Sturmian bounds for H₄³⁺ as a piece of the triangular lattice

Nuclei 1–4, each of charge 1, are fixed in the xy plane at (0,1), (1,0), (1,2) and (2,1), with x in units of 1 and y in units of √3. An electron in ℝ³, at distances r₁, …, r₄ from them, has H = −½Δ − 1/r₁ − 1/r₂ − 1/r₃ − 1/r₄ in atomic units. We enclose its ground energy E.

Bounds are rounded outwards (lower ones down, upper ones up), and the ratios Mv/v up for E's lower bound and down for its upper one. Gaps and percentages of −E come from the printed bounds.

The point group D₂h makes the sites within {1,4} and {2,3} equivalent. The table gives the distances Rᵢⱼ, the potential of the other charges Zⱼ, and ⟨H⟩ (rounded up) in each nucleus's own 1s orbital. Distances, overlaps and matrices are shown rounded, but used unrounded.
site | to 1 | to 2 | to 3 | to 4 | Σ Zⱼ/Rᵢⱼ | 1s energy
1 | 0 | 2 | 2 | 2 | 1.50 | −1.91
2 | 2 | 0 | 3.46 | 2 | 1.29 | −1.73
Site 1 gives E ≤ −1.91, and merging all 4 units of charge gives E ≥ −8.

In the inner product of −½Δ + k²/2, k/rᵢ = Σₙ Pᵢₙ/n, where Pᵢₙ projects on the n² Sturmians of shell n about site i (hydrogen orbitals, all with exponent k). So H ≥ −k²/2 exactly when K = Σ ZᵢPᵢₙ/n is at most k (Birman–Schwinger). Past shell N, replacing 1/n by 1/(N+1) raises K and gives a lower bound on E, while replacing it by 0 gives an upper bound. As Σₙ Pᵢₙ = 1, either leaves a finite matrix.

For N = 1, K ≤ 2 + ½Σ ZᵢPᵢ₁, and that sum's nonzero eigenvalues are those of Mᵢⱼ = S(Rᵢⱼ)Zⱼ, with the overlap S(R) = (1+kR)e^(−kR). For a positive v, the top one lies between the least and greatest (Mv)ᵢ/vᵢ (Collatz–Wielandt). At k = 2.6, S(2) = 0.034 and S(3.46) = 0.0012. Here are M, with its columns summed over equivalent sites, and a v:
M | 1,4 | 2,3 | v | Mv/v
1 | 1.034 | 0.068 | 1 | 1.103
2 | 0.068 | 1.001 | 1 | 1.070
So K ≤ 2 + 1.103/2 ≤ 2.6, and E ≥ −3.38.
For the upper bound, K ≥ Σ ZᵢPᵢ₁. At k = 1.5, S(2) = 0.199 and S(3.46) = 0.034. Here are M, with its columns summed over equivalent sites, and a v:
M | 1,4 | 2,3 | v | Mv/v
1 | 1.199 | 0.398 | 5 | 1.517
2 | 0.398 | 1.034 | 4 | 1.532
So K reaches 1.517 ≥ 1.5, and E ≤ −1.125.

For N = 2, K ≤ 4/3 + Σ Zᵢ(2Pᵢ₁/3 + Pᵢ₂/6). The ground state is positive, hence symmetric, which leaves 6 functions: the 1s, the 2s and the 2p that points away from the centroid, each summed over equivalent sites and divided by the root of their number. With w = kR, overlaps along a bond are e^(−w) times −2w²/3 (1s, 2s), 1+w−2w²/3+w³/3 (2s, 2s), 2w(1+w)/3 (1s, facing 2p), w(1+w−w²)/3 (2s, facing 2p), 1+w−w³/3 (parallel 2pσ) and 1+w+w²/3 (2pπ). At k = 2.2, let G be the Gram matrix, and d be 2.2 − 4/3 divided by 2Zᵢ/3 or Zᵢ/6. Then G ≤ diag(d) proves K ≤ k.
G | 1s on 1,4 | 2s on 1,4 | 2p on 1,4 | 1s on 2,3 | 2s on 2,3 | 2p on 2,3 | d
1s on 1,4 | 1.066 | −0.158 | −0.194 | 0.133 | −0.317 | −0.337 | 1.3
2s on 1,4 | −0.158 | 1.256 | 0.251 | −0.317 | 0.513 | 0.435 | 5.2
2p on 1,4 | −0.194 | 0.251 | 1.282 | −0.194 | 0.251 | 0.371 | 5.2
1s on 2,3 | 0.133 | −0.317 | −0.194 | 1.004 | −0.019 | −0.021 | 1.3
2s on 2,3 | −0.317 | 0.513 | 0.251 | −0.019 | 1.058 | 0.062 | 5.2
2p on 2,3 | −0.337 | 0.435 | 0.371 | −0.021 | 0.062 | 1.068 | 5.2
diag(d) − G has the positive pivots 0.234, 3.84, 3.72, 0.145, 2.73 and 1.67, so E ≥ −2.42.

More shells, with k tuned, give these bounds in interval arithmetic. Only functions invariant under D₂h are needed, as the ground state is positive.
N | functions | tail 4/(N+1) | lower | upper | gap/(−E) | time
1 | 2 | 2 | −3.25 | −1.14 | 95% | 20 ms
2 | 6 | 4/3 | −2.40 | −1.69 | 32% | 20 ms
3 | 14 | 1 | −2.27 | −2.05 | 10% | 20 ms
4 | 26 | 4/5 | −2.234 | −2.171 | 2.8% | 20 ms
6 | 68 | 4/7 | −2.219 | −2.199 | 0.90% | 30 ms
8 | 140 | 4/9 | −2.2149 | −2.2055 | 0.43% | 50 ms
12 | 406 | 4/13 | −2.2127 | −2.2095 | 0.14% | 0.3 s
16 | 888 | 4/17 | −2.2121 | −2.2106 | 0.068% | 1.3 s
20 | 1650 | 4/21 | −2.21179 | −2.21097 | 0.037% | 6.0 s
From N = 12 to 20 the gap falls like N^−2.7. The upper bound passes site 1's −1.91 by N = 3. An uncertified Ritz calculation in 208 Gaussians gives −2.21145.

A cut only misprices the weight beyond it. Here, uncertified, are the N = 20 trial state's weights ⟨Pᵢₙ⟩ in percent, the Gaussians' ⟨1/rᵢ⟩ = −∂E/∂Zᵢ, and the same derivative of the N = 2 lower bound.
site | n=1 | 2 | 3 | 4 | 5 | n>5 | ⟨1/rᵢ⟩ | at N=2
1 | 34.5 | 35.3 | 22.0 | 4.4 | 1.2 | 2.6 | 0.835 | 1.00
2 | 14.0 | 26.1 | 33.9 | 17.5 | 3.8 | 4.7 | 0.602 | 0.804
So ⟨−½Δ⟩ ≈ −2.211 + 2×0.835 + 2×0.602 ≈ 0.66. Cutting only some sites from 16 shells to 2 drops the lower bound from −2.213 to −2.314 for {2,3} (4.6% of −E) and −2.252 for {1,4} (1.8%).

Multiplying every length by t, at N = 16, with the nuclear repulsion U ≥ 2.788/t:
t | E | gap/(−E) | E + U at least
0.25 | [−4.97677, −4.97603] | 0.015% | 6.17
0.5 | [−3.47325, −3.47232] | 0.027% | 2.10
0.75 | [−2.6916, −2.6903] | 0.048% | 1.02
1 | [−2.2121, −2.2106] | 0.068% | 0.575
1.25 | [−1.8879, −1.8860] | 0.10% | 0.342
1.5 | [−1.6545, −1.6521] | 0.15% | 0.204
2 | [−1.3441, −1.3402] | 0.29% | 0.0499
E rises with t (Lieb–Simon), so each row's lower bound holds out to the next, starting from −8 at t = 0. That keeps E + U above hydrogen's −0.5 for all t ≤ 2.